A local average in the Blume–Emery–Griffiths model on the edge-decorated honeycomb lattice

The infinite edge-decorated honeycomb lattice has sites A to E in each cell (x,y). The bonds are A–B, A–C, A–E(0,−1), B–D(−1,0), C–D, D–E and their translates, where a bare letter means cell 0. Each site has a spin σ = +1, 0 or −1. The Boltzmann weight has a factor (1/8)^(σᵢσⱼ) · (1/3)^(σᵢ²σⱼ²) for each bond and (1/6)^(σᵢ²) for each site. Bound ⟨σᵢ²⟩ on site D, averaged over the lattice's symmetries, in any periodic Gibbs state.

Bounds are rounded outwards (lower ones down, upper ones up), and the gaps between them come from the printed numbers.

Averaging over lattice symmetries and reversing all spins keeps a state Gibbs. In a Gibbs state any finite set of free sites has Boltzmann probabilities given its boundary (the Dobrushin–Lanford–Ruelle equations), but the boundary's distribution is unknown. So any quantity's average lies between its least and greatest conditional mean, and terms that average to zero by symmetry may be added to it first. The tables give these conditional means, with one boundary state for each distinct row of means, and in each ⟨X⟩ is the wanted average.

Let site 0 = A be free, with the boundary 1 = B, 2 = C, 3 = E(0,−1). Take X = σ₀².
boundary | odds +:0:− | X
+++ | 1:82944:262144 | 0.75964
++0 | 1:3456:4096 | 0.542
++− | 1:1296:64 | 65/1361
+00 | 1:144:64 | 65/209
+0− | 1:54:1 | 1/28
000 | 1:6:1 | 1/4
X is least at +0−, so ⟨X⟩ ≥ 1/28. X is greatest at +++, so ⟨X⟩ ≤ 0.7597.

Let sites 0 = A and 1 = B be free, with the boundary 2 = C, 3 = E(0,−1), 4 = D(−1,0). Take X = σ₀², Y = σ₁², V = (σ₂² + σ₃²)/2 and W = σ₄². By symmetry ⟨Y⟩ = ⟨V⟩ and ⟨X⟩ = ⟨W⟩.
boundary | X | Y | V | W | X − (2/9)(Y − V) − (1/60)(X − W) | X + (7/16)(Y − V) + (1/30)(X − W)
+++ | 0.459 | 0.185 | 1 | 1 | 0.649 | 0.084
++0 | 0.563 | 0.284 | 1 | 0 | 0.713 | 0.269
++− | 0.6409 | 0.4593 | 1 | 1 | 0.767 | 0.3924
+0+ | 0.247 | 0.247 | 1/2 | 1 | 0.316 | 0.111
+00 | 0.3295 | 0.2701 | 1/2 | 0 | 0.375 | 0.240
+0− | 0.4027 | 0.4027 | 1/2 | 1 | 0.434 | 0.340
+−+ | 0.0395 | 0.3137 | 1 | 1 | 0.208 | −0.293
+−0 | 0.0388 | 0.2524 | 1 | 0 | 0.204 | −0.287
00+ | 0.270 | 0.329 | 0 | 1 | 0.209 | 0.390
000 | 209/785 | 209/785 | 0 | 0 | 0.2026 | 0.392
X − (2/9)(Y − V) − (1/60)(X − W) is least at 000, so ⟨X⟩ ≥ 0.2026. X + (7/16)(Y − V) + (1/30)(X − W) is greatest at ++−, so ⟨X⟩ ≤ 0.3924.

Let sites 0 = A, 1 = B and 2 = C be free, with the boundary 3 = E(0,−1), 4 = D(−1,0), 5 = D. Take X = σ₀², Y = (σ₀²σ₁² + σ₀²σ₂²)/2, V = (σ₀²σ₃² + σ₁²σ₄² + σ₂²σ₅²)/3 and W = (σ₄² + σ₅²)/2. By symmetry ⟨Y⟩ = ⟨V⟩ and ⟨X⟩ = ⟨W⟩.
boundary | X | Y | V | W | X + (2/5)(Y − V) − (1/5)(X − W) | X + (8/5)(Y − V) − (4/15)(X − W)
+++ | 0.1953 | 0.0134 | 0.2409 | 1 | 0.265 | 0.046
++0 | 0.263 | 0.048 | 0.169 | 1/2 | 0.262 | 0.133
++− | 0.3269 | 0.0945 | 0.3115 | 1 | 0.375 | 0.159
+00 | 0.3485 | 0.1084 | 0.1162 | 0 | 0.276 | 0.243
+0− | 0.423 | 0.180 | 0.277 | 1/2 | 0.400 | 0.288
+−− | 0.5028 | 0.2718 | 0.4519 | 1 | 0.530 | 0.347
0++ | 0.3165 | 0.1422 | 0.2365 | 1 | 0.415 | 0.348
0+0 | 0.287 | 0.099 | 0.110 | 1/2 | 0.325 | 0.326
0+− | 0.264 | 0.076 | 0.203 | 1 | 0.360 | 0.257
000 | 0.28314 | 0.08806 | 0 | 0 | 0.2617 | 0.34853
X + (2/5)(Y − V) − (1/5)(X − W) is least at 000, so ⟨X⟩ ≥ 0.2617. X + (8/5)(Y − V) − (4/15)(X − W) is greatest at 000, so ⟨X⟩ ≤ 0.3486.

Using every such identity gives a linear program for the boundary states' probabilities. Each row below adds one set of free sites, which replaces any that it contains. Gaps are relative to |⟨σᵢ²⟩ − 2/3|, the distance from random states, which is 0.362 at the last row's midpoint.
region added | unknowns | ⟨σᵢ²⟩ ≥ | ⟨σᵢ²⟩ ≤ | gap | time
each single site | 10 | 0.199 | 0.422 | 62% | <0.01 s
A, B | 10 | 0.274 | 0.349 | 21% | <0.01 s
A, B, C | 10 | 0.290 | 0.329 | 11% | <0.01 s
D(−1,0), A, B | 27 | 0.290 | 0.329 | 11% | 0.01 s
E(0,−1), A, B, C | 23 | 0.291 | 0.329 | 10% | 0.01 s
C(−1,0), D(−1,0), A, B, C | 31 | 0.298 | 0.312 | 3.9% | 0.04 s
C(−1,0), D(−1,0), E(−1,0), A, B, C | 41 | 0.3020 | 0.3076 | 1.5% | 0.2 s
E(0,−1), C(−1,0), D(−1,0), E(−1,0), A, B, C | 17 | 0.3020 | 0.3076 | 1.5% | 0.1 s

In row 6, the range is [0.280, 0.387] from one region and its own symmetries alone, [0.296, 0.315] with identities between single sites and [0.297, 0.312] with those between pairs. With the weight (1/8)^(σᵢσⱼ) changed to w^(σᵢσⱼ), row 6 gives [0.467, 0.651] at w = 1/15, [0.231, 0.233] at w = 1/5 and [0.193, 0.194] at w = 1/3.